Extinction rate of a population with threshold infection, gap filling and death by isolation

Each site of an infinite chain is empty (0) or holds a particle (1). Strings of adjacent sites change as follows:
1 → 0 at rate 1
100 → 110, 001 → 011 and 101 → 111 at rate 0.75 each
101 → 111 at rate 0.5
010 → 000 at rate 2
Bound the gap α above the empty state: the supremum of the rates at which the mean particle number decays exponentially from every finite start.

Bounds are rounded outwards (lower ones down, upper ones up). Percentages come from the printed bounds.

Let [w] count the occurrences of a pattern w, with * for any site, and let a prime denote the expected rate of change. Empty sites can be eliminated, as in [10] = [1] − [11]. Then
[1]′ = −1.5[1] + 2.5[11] − 0.25[1*1] − 1.75[111]
[11]′ = 1.5[1] − 3.5[11] + [1*1] − [111]
[111]′ = 1.5[11] + 1.25[1*1] − 5.75[111] + 0.5[1*11] + 0.5[11*1] − [1111]

Lower bounds. These equations need not close. It is enough to find a combination F, at least a multiple of the particle number, with F′ ≤ −γF in every finite configuration; then α ≥ γ.
- F = [1] has F′ = −1.5[1] + 2.5[11] − 0.25[1*1] − 1.75[111]. On the configurations 1, 11, 101, 111, 1001, 1011, 1101, 1111, −F′/F is 1.50, 0.25, 1.63, 0.50, 1.50, 0.75, 0.75, 0.63. In general −F′ − 0.25F = 1.25[010] + 0.25[101] + 0.75[111] ≥ 0, so α ≥ 0.25.
- F = 4[1] + [11] has F′ = −4.5[1] + 6.5[11] − 8[111]. On the configurations 1, 11, 101, 111, 1001, 1011, 1101, 1111, −F′/F is 1.13, 0.28, 1.13, 0.61, 1.13, 0.54, 0.54, 0.76. In general −F′ − 0.27F = 0.035[1] + 3.385[010] + 4.615[111] ≥ 0, so α ≥ 0.27.
- F = 10[1] + 6[11] − 5[111] = 10[1] + [11] + 5[011] has F′ = −6[1] − 3.5[11] − 2.75[1*1] + 5.25[111] − 2.5[1*11] − 2.5[11*1] + 5[1111]. On the configurations 1, 11, 101, 111, 1001, 1011, 1101, 1111, −F′/F is 0.60, 0.60, 0.74, 0.61, 0.60, 0.74, 0.74, 0.61. In general −F′ − 0.59F = 0.08[1] + 2.77[101] + 0.43[111] + 0.02[0010] + 2.48[1011] + 2.5[1101] ≥ 0, so α ≥ 0.59.

Upper bounds. Ending the process once its particles span more than 3 sites only speeds the decay. The shapes 1, 11, 101, 111 then have the generator G = [[−4.5,1.5,0,0], [2,−3.5,0,1.5], [6,0,−8.75,1.25], [0,2,1,−4.5]]. The vector f = (22, 46, 24, 37) has −Gf = (30, 61.5, 31.75, 50.5) ≤ 1.37f, so α ≤ 1.37. Widths 2, 4, 6, 9, 12 with f optimized give 2.20, 0.985, 0.730, 0.647, 0.6319 (the last in 4 s).

An F with F′ ≥ −γF likewise gives α ≤ γ. Linear programs over the patterns up to each length, verified in integers, give:
length | α ≥ | α ≤ | seconds
1 | 0.250 | 1.75 | 0.2
2 | 0.277 | 1.19 | 0.2
3 | 0.611 | 0.768 | 0.2
4 | 0.6233 | 0.699 | 0.2
5 | 0.6275 | 0.664 | 0.3
6 | 0.6284 | 0.648 | 0.6
8 | 0.6288 | 0.6343 | 9

So 0.6288 ≤ α ≤ 0.6319, a width of 0.49% of the upper bound. Counts of single sites reach 40% of the upper bound.